Rydberg blockade on a 29-site patch of the honeycomb lattice, at detuning Δ = 4

29 atoms sit on a triangular grid of spacing 1 (dots are empty):
 .   .   .   .   .   1   .
   .   .   .   .   2   .   .
 .   .   3   .   .   4   .
   .   5   .   6   7   .   8
 .   .   9  10   .  11  12
  13  14   .  15  16   .   .
17   .  18  19   .  20   .
   .  21   .  22  23   .   .
 .   .  24  25   .  26   .
   .  27   .  28  29   .   .
A radius of 2.3 blockades 111 pairs. No such pair may be doubly excited. In units of half the Rabi frequency, H = −Σ σˣᵢ − Δk on the allowed configurations, where k counts excited atoms and Δ = 4. Bound the lowest energy E₀.

Bounds, including those on Hψ/ψ, ⟨k⟩ and the cliques' levels, are rounded outwards (lower ones down, upper ones up). Widths come from the printed bounds.

Keeping the blockade only inside the cliques {1,2}, {3,5,6,9,10}, {4,7,8,11,12}, {13,14,17,18,21}, {15,16,19,20,22,23}, {24,27}, {25,26,28,29} enlarges the space, which can only lower the energy. Each clique is then a superatom whose drive grows as √size, with lowest level −(4 + √(16 + 4×6))/2 > −5.163, −(4 + √(16 + 4×5))/2 = −5, −(4 + √(16 + 4×4))/2 > −4.829 and −(4 + √(16 + 4×2))/2 > −4.45, so E₀ ≥ −5.163 − 3×5 − 4.829 − 2×4.45 = −33.892.

Off-diagonal elements are ≤ 0, so E₀ ≥ min Hψ/ψ for any ψ > 0 (Barta). The N(k) configurations with k excitations leave at most F(k) atoms free to be excited. Take ψ = 1.1ᵏ. Then Hψ/ψ (last column) is lowest for an excited set that leaves the most free:
k | N | such a set | its free atoms | F | −k/1.1 − 4k − 1.1F ≥
0 | 1 | {} | {1…29} | 29 | −31.9
1 | 29 | {1} | {3,5…29} | 26 | −33.51
2 | 295 | {1,8} | {3,5,6,9,10,13…29} | 22 | −34.02
3 | 1346 | {1,3,8} | {13…29} | 17 | −33.43
4 | 2932 | {1,8,17,27} | {3,5,6,9,10,15,16,19,20,22,23,26,29} | 13 | −33.94
5 | 3031 | {1,8,17,27,29} | {3,5,6,9,10,15,16,19,20} | 9 | −34.45
6 | 1357 | {1,8,17,20,24,29} | {3,5,6,9,10} | 5 | −34.96
7 | 197 | {1,3,7,13,19,26,27} | {} | 0 | −34.37
So this ψ gives E₀ ≥ −34.96. From above, ψ = 3.4ᵏ weights the rows by N×11.56ᵏ, mostly k = 5 (6.7%), k = 6 (34.6%) and k = 7 (58.1%). The unrounded weights give ⟨k⟩ ≥ 6.502, so E₀ ≤ −(4 + 2/3.4)⟨k⟩ ≤ −29.83.

Now let ψ be any function of k. Barta gives E₀ ≥ −34.58 if every ratio r(k) = ψ(k+1)/ψ(k) has F(k)r(k) ≤ 34.58 − 4k − k/r(k−1). Rounding each down:
  r(0) = 34.58/29 → 1.192
  r(1) = (34.58 − 4 − 1/1.192)/26 → 1.143
  r(2) = (34.58 − 8 − 2/1.143)/22 → 1.128
  r(3) = (34.58 − 12 − 3/1.128)/17 → 1.171
  r(4) = (34.58 − 16 − 4/1.171)/13 → 1.166
  r(5) = (34.58 − 20 − 5/1.166)/9 → 1.143
  r(6) = (34.58 − 24 − 6/1.143)/5 → 1.066
and finally 34.58 − 28 − 7/1.066 ≈ 0.013 ≥ 0. This is a tridiagonal eigenproblem with squared off-diagonals (k+1)F(k) = 29, 52, 66, 68, 65, 54, 35. Rayleigh's upper bound replaces F(k) by its mean (k+1)N(k+1)/N(k), giving 29, 2²×295/29 ≈ 40.7, 3²×1346/295 ≈ 41.1, 4²×2932/1346 ≈ 34.9, 5²×3031/2932 ≈ 25.8, 6²×1357/3031 ≈ 16.1, 7²×197/1357 ≈ 7.11.

Barta's and Rayleigh's bounds, each optimized separately, with parameters counted after symmetry and widths relative to the 3.2986 that driving provably gains below −28:
  ψ(k), from the two tridiagonal eigenvalues (7 parameters): [−34.5739, −29.8817], 142%
  a factor per excited atom (29 parameters, 0.4 s): [−32.8951, −31.1539], 53%
  × a function of k (35 parameters, 1 s): [−32.6499, −31.1562], 45%
  × a factor per free atom (59 parameters, 9 s): [−31.7004, −31.2773], 13%
  eigenvector (all 9188 configurations): [−31.2987, −31.2986]

Eigenvectors also give E₀ ≥ −29.729 at Δ = 3.75 and −32.8852 at 4.25. By concavity in Δ, the ground state's ⟨k⟩ lies between 4(31.2986 − 29.729) = 6.2784 and 4(32.8852 − 31.2986) = 6.3464. So a measurement finds one of the 197 maximum independent sets with probability ≥ ⟨k⟩ − 6 ≥ 0.2784 (numerically 0.49).